Casimir bounds for Cu₅Ni₂ as a ring of 6 with one edge capped

Sites 1, 2, 4, 5, 7 are Cu²⁺ (s = 1/2); sites 3, 6 are Ni²⁺ (s = 1). H = Σ J Sᵢ·Sⱼ over 8 bonds (model values, cm⁻¹):
J = 100 on 1–7, 2–7
J = 40 on 1–2, 4–5
J = 20 on 1–6, 2–3, 3–4, 5–6
Bound E₀, the lowest of its 288 energies, by splitting H into solvable pieces.

Bounds are rounded outwards (lower ones down, upper ones up). Gaps, the slack and its shares come from the printed numbers.

If H is a sum of pieces, E₀ is at least the sum of their lowest eigenvalues. S(A) sums the spins on the sites A, so S(A)² = Σ s(s+1) + 2Σ Sᵢ·Sⱼ. Two such spins of sizes a and b, coupled to c (written a ⊗ b → c), have S(A)·S(B) = [c(c+1) − a(a+1) − b(b+1)]/2. Images are under (1 2)(3 6)(4 5).

Minimizing each bond, E₀ ≥ −2×40×(1/2)×(1/2 + 1) − 4×20×(1/2)×(1 + 1) − 2×100×(1/2)×(1/2 + 1) = −290. That would need S₁·S(2,6,7) = −2×0.75 − 1 = −2.5, below its minimum −1.5.

A star is a site with some of its neighbours. A linear program shares the couplings among stars:
  20 S₁·S(2,6,7) ≥ −20×(1/2)×(2 + 1) = −30; likewise S₂·S(1,3,7)
  20 S₄·S(3,5) ≥ −20×(1/2)×(3/2 + 1) = −25; likewise S₅·S(4,6)
  80 S₇·S(1,2) ≥ −80×(1/2)×(1 + 1) = −80
Pairs in several pieces get their full J: 2×20 = 40 on 1–2, 4–5; 80 + 20 = 100 on 1–7 (and pairs equivalent by symmetry). So E₀ ≥ −2×30 − 2×25 − 80 = −190. No weights do better: ⟨Sᵢ·Sⱼ⟩ = −0.25 on 1–2, 4–5; −0.75 on 1–6, 2–3; −0.5 on 1–7, 2–7; −1 on 3–4, 5–6 obeys all such inequalities at this energy. But it makes S(1,2,7)² = 2.25 + 2×(−0.25 − 2×0.5) = −0.25, below its minimum 0.75.

Adding triangles:
  20 S₁·S(6,7) ≥ −20×(1/2)×(3/2 + 1) = −25; likewise S₂·S(3,7)
  20 S(1,2,7)² ≥ 20×(1/2)×(3/2) = 15
  20 S₄·S(3,5) ≥ −20×(1/2)×(3/2 + 1) = −25; likewise S₅·S(4,6)
  40 S₇·S(1,2) ≥ −40×(1/2)×(1 + 1) = −40
Pairs in several pieces get their full J: 2×40 + 20 = 100 on 1–7; 2×20 = 40 on 4–5 (and pairs equivalent by symmetry). Subtract the squares' s(s+1) terms, 60×0.75 = 45. So E₀ ≥ −2×25 + 15 − 2×25 − 40 − 45 = −170.

S(A)², S(B)² and S(A)·S(B) commute, so mixed pieces are solvable too, bonded or not:
  20 S₁·S(6,7) + (10/3) S(6,7)² is least at 1/2 ⊗ 3/2 → 1: 20×(−5/4) + (10/3)×(15/4) = −25/2 [2 images]
  40 S(1,2,7)² ≥ 40×(1/2)×(3/2) = 30
  −(14/3) S₃·S(5,7) + (7/3) S(5,7)² is least at 1 ⊗ 1 → 2: −(14/3)×1 + (7/3)×2 = 0 [2 images]
  (58/3) S₄·S(3,5) + (7/3) S(3,5)² is least at 1/2 ⊗ 3/2 → 1: (58/3)×(−5/4) + (7/3)×(15/4) = −185/12 [2 images]
  −2 S₇·S(3,4) + (1/3) S(3,4)² is least at 1/2 ⊗ 3/2 → 2: −2×(3/4) + (1/3)×(15/4) = −1/4 [2 images]
  −(8/3) S₇·S(4,5) + (2/3) S(4,5)² is least at 1/2 ⊗ 1 → 3/2: −(8/3)×(1/2) + (2/3)×2 = 0
  −40 S₁·S₂ ≥ −40×(1/2)×(1/2) = −10
Pairs in several pieces get their full J: 80 − 40 = 40 on 1–2; 80 + 20 = 100 on 1–7; 58/3 + 2/3 = 20 on 3–4; 14/3 − 14/3 = 0 on 3–5; 20/3 − 2 − 14/3 = 0 on 3–7; 2×58/3 + 4/3 = 40 on 4–5; 14/3 − 2 − 8/3 = 0 on 4–7 (and pairs equivalent by symmetry). Subtract the squares' s(s+1) terms, (428/3)×(3/4) + 12×2 = 131. So E₀ ≥ −2×25/2 + 30 − 2×185/12 − 2×1/4 − 10 − 131 = −502/3.

Any state's mean energy bounds E₀ from above. A collinear state with 3, 5, 7 down frustrates 1–2, 1–6 and gives −2×25 − 4×10 + 2×10 = −70. In a coupled state Sᵢ acts as gᵢS(A) (projection theorem), with g = 1 at first. Joining A to B adds the energy K times the product S(A)·S(B), where K = Σ J gᵢgⱼ over the bonds between them:
  Align S(1,2) to 1: g = 1/2, inner bonds 40×0.25 = 10.
  S(1,2) with S₇, 1 ⊗ 1/2 → 1/2: product (0.75 − 2 − 0.75)/2 = −1, K = 2×100×(1/2) = 100, energy −100; g scales by (2 − 1)/0.75 = 4/3 and −1/3.
  S(1,2,7) with S₃, 1/2 ⊗ 1 → 1/2: product (0.75 − 0.75 − 2)/2 = −1, K = 20×(2/3) = 40/3, energy −40/3; g scales by (0.75 − 1)/0.75 = −1/3 and 4/3.
  S(1,2,3,7) with S₅, 1/2 ⊗ 1/2 → 1: product (2 − 0.75 − 0.75)/2 = 0.25, K = 0, energy 0; g scales by 1/2 and 1/2.
  S(1,2,3,5,7) with S₄, 1 ⊗ 1/2 → 1/2: product (0.75 − 2 − 0.75)/2 = −1, K = 20×(2/3) + 40×(1/2) = 100/3, energy −100/3; g scales by (2 − 1)/0.75 = 4/3 and −1/3.
  S(1…5,7) with S₆, 1/2 ⊗ 1 → 1/2: product (0.75 − 0.75 − 2)/2 = −1, K = 20×(−4/27) + 20×(2/3) = 280/27, energy −280/27.
So E₀ ≤ 10 − 100 − 40/3 − 100/3 − 280/27 = −3970/27, with S = 1/2.

method | certified E₀ | relative gap to −155.83
8 bonds | ≥ −290.00 | 86%
+ 13 stars | ≥ −190.00 | 22%
+ 1 triangle | ≥ −170.00 | 9.1%
11 pieces as above | ≥ −167.34 | 7.4%
best mixed pieces found (<0.1 s) | ≥ −166.39 | 6.8%
SDP, ⟨O†O⟩ ≥ 0 for O linear in the spins (12 moments, <0.1 s) | ≥ −231.93 | 49%
SDP, O quadratic (85 moments, <0.1 s) | ≥ −156.85 | 0.65%
collinear | ≤ −70.00 | 55%
coupled | ≤ −147.03 | 5.6%
diagonalization (blocks ≤ 24, <0.1 s) | −155.84 to −155.83 | 0

Uncertified ⟨Sᵢ·Sⱼ⟩, averaged over images, in the ground state (coupled state in brackets): 0.205 (0.250) on 1–2, −0.561 (−0.259) on 1–6, −0.474 (−0.500) on 1–7, −0.825 (−0.667) on 3–4, −0.344 (−0.500) on 4–5. The last split's slack, −155.83 + 167.34 = 11.51, divides among its pieces by how far their means in that state (from unrounded correlations) exceed their minima:
piece | mean | minimum | share with images
20 S₁·S(6,7) + (10/3) S(6,7)² | −10.03 | −12.5 | 43%
−(14/3) S₃·S(5,7) + (7/3) S(5,7)² | 1.00 | 0 | 17%
−40 S₁·S₂ | −8.2 | −10 | 16%
(58/3) S₄·S(3,5) + (7/3) S(3,5)² | −14.93 | −185/12 | 8%
−(8/3) S₇·S(4,5) + (2/3) S(4,5)² | 0.76 | 0 | 7%
40 S(1,2,7)² | 30.56 | 30 | 5%
−2 S₇·S(3,4) + (1/3) S(3,4)² | −0.01 | −0.25 | 4%

Diagonalization finds S = 1/2 for the ground state. It puts other total spins, led by 3/2, above −146.45, so at least 9.38 cm⁻¹ higher.